Gap of a frustration-free condensate with 4 modes

N bosons with annihilators a, b, c, d have the Hamiltonian H/N, where H = B₁†B₁ + B₂†B₂ + B₃†B₃ and
B₁ = ac − b²
B₂ = ad − bc
B₃ = bd − c²
Bound the least nonzero level Δ as N → ∞.

All bounds are rounded outwards (lower ones down, upper ones up). The percentage width comes from the printed bounds.

H is a sum of positive terms hᵢⱼ, one for each pair of particles. On monomials in the creation operators it acts by differentiation, and is an integer matrix. It conserves n(b) + 2n(c) + 3n(d). Two particles: H = [[1,−2], [−1,2]] on ac,b²; H = [[1,−1], [−1,1]] on ad,bc; H = [[1,−2], [−1,2]] on bd,c²; and H = 0 on any other pair. So a pair term has norm 3.

Upper bounds. A condensate φ on which every B vanishes has zero energy. Move one boson to an eigenvector of the weighted sum of ∇B∇Bᵀ/|φ|². That state is an eigenstate of H/N up to an error of order 1/√N, so each nonzero eigenvalue x is at least Δ. A search for condensates with low x gave these examples. By amplitudes a:b:c:d,
1:0:0:0 has [[0,0,0,0], [0,0,0,0], [0,0,1,0], [0,0,0,1]], x²(x − 1)² = 0, so Δ ≤ 1.
0:0:0:1 has [[1,0,0,0], [0,1,0,0], [0,0,0,0], [0,0,0,0]], x²(x − 1)² = 0, so Δ ≤ 1.
1:3:9:27 has [[810,−297,−72,27], [−297,846,−465,72], [−72,−465,334,−57], [27,72,−57,10]]/820, x²(410x − 377)(410x − 623) = 0, so Δ ≤ 377/410.
1:1:1:1 has [[2,−3,0,1], [−3,6,−3,0], [0,−3,6,−3], [1,0,−3,2]]/4, x²(2x − 3)(2x − 5) = 0, so Δ ≤ 3/2.
1:2:4:8 has [[80,−48,−12,8], [−48,96,−60,12], [−12,−60,69,−18], [8,12,−18,5]]/85, x²(85x − 91)(85x − 159) = 0, so Δ ≤ 91/85.

Lower bounds. H² sums products of pair terms that coincide (≥ 0), share one particle (T) or are disjoint (R ≥ 0). If T + tR ≥ κH for n particles and some fixed t, averaging over the n-subsets of N particles gives T + tR(n − 3)/(N − 3) ≥ κH(N − 2)/(n − 2). For large N the left side is at most H², so Δ ≥ κ/(n − 2). For n = 3, κ is the least generalized eigenvalue away from the zero mode. On the classes of connected states on which H acts, leaving out repeated spectra:
a²c,ab²: H = [[2,−2], [−2,2]], T = [[2,−2], [−2,2]], κ = 1
a²d,abc,b³: H = [[2,−1,0], [−2,2,−6], [0,−1,6]], T = [[2,−2,6], [−4,7,−30], [2,−5,24]], κ² − 5κ + 3 = 0, κ = (5 − √13)/2
abd,ac²,b²c: H = [[2,−2,−2], [−1,4,−2], [−1,−2,4]], T = [[3,−2,−4], [−1,10,−8], [−2,−8,12]], 3κ² − 14κ + 14 = 0, κ = (7 − √7)/3
So Δ ≥ 0.697.
For n = 4, t = 1, κ is the least generalized eigenvalue away from the zero mode. On the classes of connected states on which H acts, leaving out repeated spectra:
a³c,a²b²: H = [[3,−2], [−3,2]], T + R = [[6,−4], [−6,4]], κ = 2
a³d,a²bc,ab³: H = [[3,−1,0], [−3,3,−6], [0,−2,6]], T + R = [[6,−4,6], [−12,16,−36], [6,−12,30]], κ² − 7κ + 8 = 0, κ = (7 − √17)/2
a²bd,a²c²,ab²c,b⁴: H = [[3,−2,−2,0], [−1,6,−2,0], [−2,−4,5,−12], [0,0,−1,12]], T + R = [[8,−4,−8,24], [−2,28,−14,24], [−8,−28,36,−168], [2,4,−14,120]], 4κ³ − 71κ² + 348κ − 488 = 0, κ = 2.489
a²cd,ab²d,abc²,b³c: H = [[4,−2,−2,0], [−2,5,−2,−3], [−2,−2,6,−6], [0,−1,−2,9]], T + R = [[14,−8,−12,18], [−8,22,−6,−24], [−12,−6,40,−66], [6,−8,−22,72]], 11κ³ − 177κ² + 846κ − 1234 = 0, κ = 2.909
a²d²,abcd,ac³,b³d,b²c²: H = [[4,−1,0,0,0], [−4,4,−6,−6,−4], [0,−1,9,0,−2], [0,−1,0,9,−2], [0,−1,−3,−3,8]], T + R = [[12,−6,6,6,4], [−24,26,−48,−48,−16], [4,−8,66,12,−24], [4,−8,12,66,−24], [4,−4,−36,−36,60]], (κ − 6)(5κ³ − 88κ² + 450κ − 604) = 0, κ = 2.105
So Δ ≥ 0.719.

Lower bounds on Δ as n grows. Knabe's version uses only the n-particle gap ε and the pair term's norm, and the other columns are κ/(n − 2):
n | largest matrix | gap ε of H ≥ | Knabe (ε − 3)/(n − 2) | t = 0 | t = 1 | t = 100 | seconds
3 | 3 | 2.763 | none | 0.697 | 0.697 | 0.697 | 0.05
4 | 5 | 3.55 | 11/40 | 0.719 | 0.719 | 0.719 | 0.07
5 | 6 | 4.354 | 0.451 | 0.736 | 0.736 | 0.736 | 0.09
7 | 10 | 6 | 3/5 | 0.761 | 0.761 | 0.761 | 0.1
10 | 18 | 8.535 | 0.691 | 0.787 | 0.787 | 0.787 | 0.2
15 | 36 | 12.87 | 0.759 | 0.814 | 0.814 | 0.814 | 0.4
25 | 91 | 21.8 | 0.817 | 0.846 | 0.846 | 0.846 | 1

So 0.846 ≤ Δ ≤ 377/410, a width of 8.0% of the upper bound. A worst state (uncertified) at n = 25, t = 100 has mean composition 94:2:1:3%, against <1:1:10:89% for the best condensate above.